Can H₁₃¹²⁺ as a centred hexagonal antiprism hold together at any size?

Nucleus 1 (charge 1) is at (0,0,0); nuclei 2–7 (charge 1) are at height z = a, a from the z axis, at azimuths 0°, 60°, …, 300°; nuclei 8–13 (charge 1) are at height z = −a, a from the z axis, at azimuths 30°, 90°, …, 330°. They are held fixed. An electron in ℝ³, at distances r₁, …, r₁₃ from them, has H = −½Δ − 1/r₁ − … − 1/r₁₃ in atomic units. Does its ground energy E(a), plus the nuclear repulsion, ever fall below hydrogen's −0.5? If the charges are multiplied by t, below which t* does some size fall under the scaled atom's −0.5t²?

Bounds are rounded outwards (lower ones down, upper ones up), with coefficients of −1/a² rounded up and sizes after "up to" rounded down. The gap comes from the printed bounds.

The point group D₆d makes the sites within {2–13} equivalent. The repulsion is u/a with u = 12/1 + 12/1.41 + 12/1.73 + 6/2 + 12/2.07 + 12/2.45 + 12/2.78, which with exact distances is between 45.4 and 45.5. So H₁₃¹²⁺ can be bound only where B = a(−0.5 − E) exceeds u.

Large a. For any vector field F, ‖∇ψ + Fψ‖² ≥ 0 shows that E is above the least value of W = potential + ½div F − ½F². Take F radial, of size Z(1 − r²/(0.5a)²), within 0.5a of each nucleus Z, and zero elsewhere. There the other charges Z′, at distances xa, attract by at most Φ/a + Gr/a², with Φ = Σ Z′/x and G = Σ Z′/(x(x − 0.5)). So W ≥ −Z²/2 − Φ/a − Gr/a² + (Z²r²/2 − 2Zr)/(0.5a)². Minimizing over r leaves −Z²/2 − Φ/a − (2 + 0.25G/Z)²/(0.5a²). Outside, W is harmonic, and it jumps up on leaving a sphere, so it is no lower. With exact distances and Φ and G rounded up, E is above the least of these:
site 1: Φ = 12/1.41 ≈ 8.49 and G = 12/(1.41×0.914) ≈ 9.29, giving −0.5 − 8.49/a − 37.4/a²;
site 2: Φ = 2/1 + 1/1.41 + 2/1.73 + 1/2 + 2/2.07 + 2/2.45 + 2/2.78 ≈ 6.87 and G = 2/(1×0.5) + 1/(1.41×0.914) + 2/(1.73×1.23) + 1/(2×1.5) + 2/(2.07×1.57) + 2/(2.45×1.95) + 2/(2.78×2.28) ≈ 7.4, giving −0.5 − 6.87/a − 29.7/a².

Small a. E rises with a (Lieb–Simon) from the united atom's −84.5, so B ≤ u up to a = 45.4/84 ≥ 0.54. Birman–Schwinger floors carry that on. They keep one shell of Sturmians a site, and overstate the attraction by giving all later shells the next one's strength, 1/2:
E(0.54) ≥ −25.5 covers a ≤ 45.4/25, so up to 1.8.
From 1.8 on, the large-a formula gives B ≤ 29.3 ≤ 45.4. So no size of this H₁₃¹²⁺ is bound. It takes one step with one shell (10 ms) and one step with 2 shells (10 ms).

Charges times t, at size a/t, have t² times the energy and t³ times the repulsion, so t* = sup B/u. (Below it the cluster beats one atom and bare nuclei, though it may still break up in other ways.) The floors below use 17 shells, or where starred Neumann bracketing with a sphere around each nucleus. Between rows E rises, and a²E lies above its chord, being a minimum of functions linear in a. That gives a ceiling on B throughout the stretch from the row before. The last column, from Gaussians, is uncertified.
a | E ≥ | B ≤ | B ≤, throughout | B ≈
0.5 | −15.64 | 7.57 | 7.82 | 7.57
1 | −8.755 | 8.26 | 8.26 | 8.25
1.5 | −6.141 | 8.47 | 8.47 | 8.46
2 | −4.762 | 8.53 | 8.53 | 8.52
2.5 | −3.914 | 8.54 | 8.55 | 8.53
3 | −3.343 | 8.53 | 8.55 | 8.52
4 | −2.632 | 8.53 | 8.57 | 8.50
5 | −2.213 | 8.57 | 8.58 | 8.49
6 | −1.942 | 8.66 | 8.66 | 8.49
8 | −1.626 | 9.01 | 9.01 | 8.49
10 | −1.475 | 9.75 | 9.75 | 8.49
12 | −1.419 | 11.03 | 11.03 | 8.49
15 | −1.228* | 10.92 | 11.07 | 8.49
Beyond 15, the large-a formula gives B ≤ 10.99. At a = 2.5 a Sturmian trial function has E ≤ −3.907, so B reaches 8.51. The ceiling 11.07 comes from 12 ≤ a ≤ 15, where B is really about 8.49, so most of the slack there is in the floors. So 8.51/45.5 ≤ t* ≤ 11.07/45.4, or t* is in [0.187, 0.244], a gap of 30% of the lower end.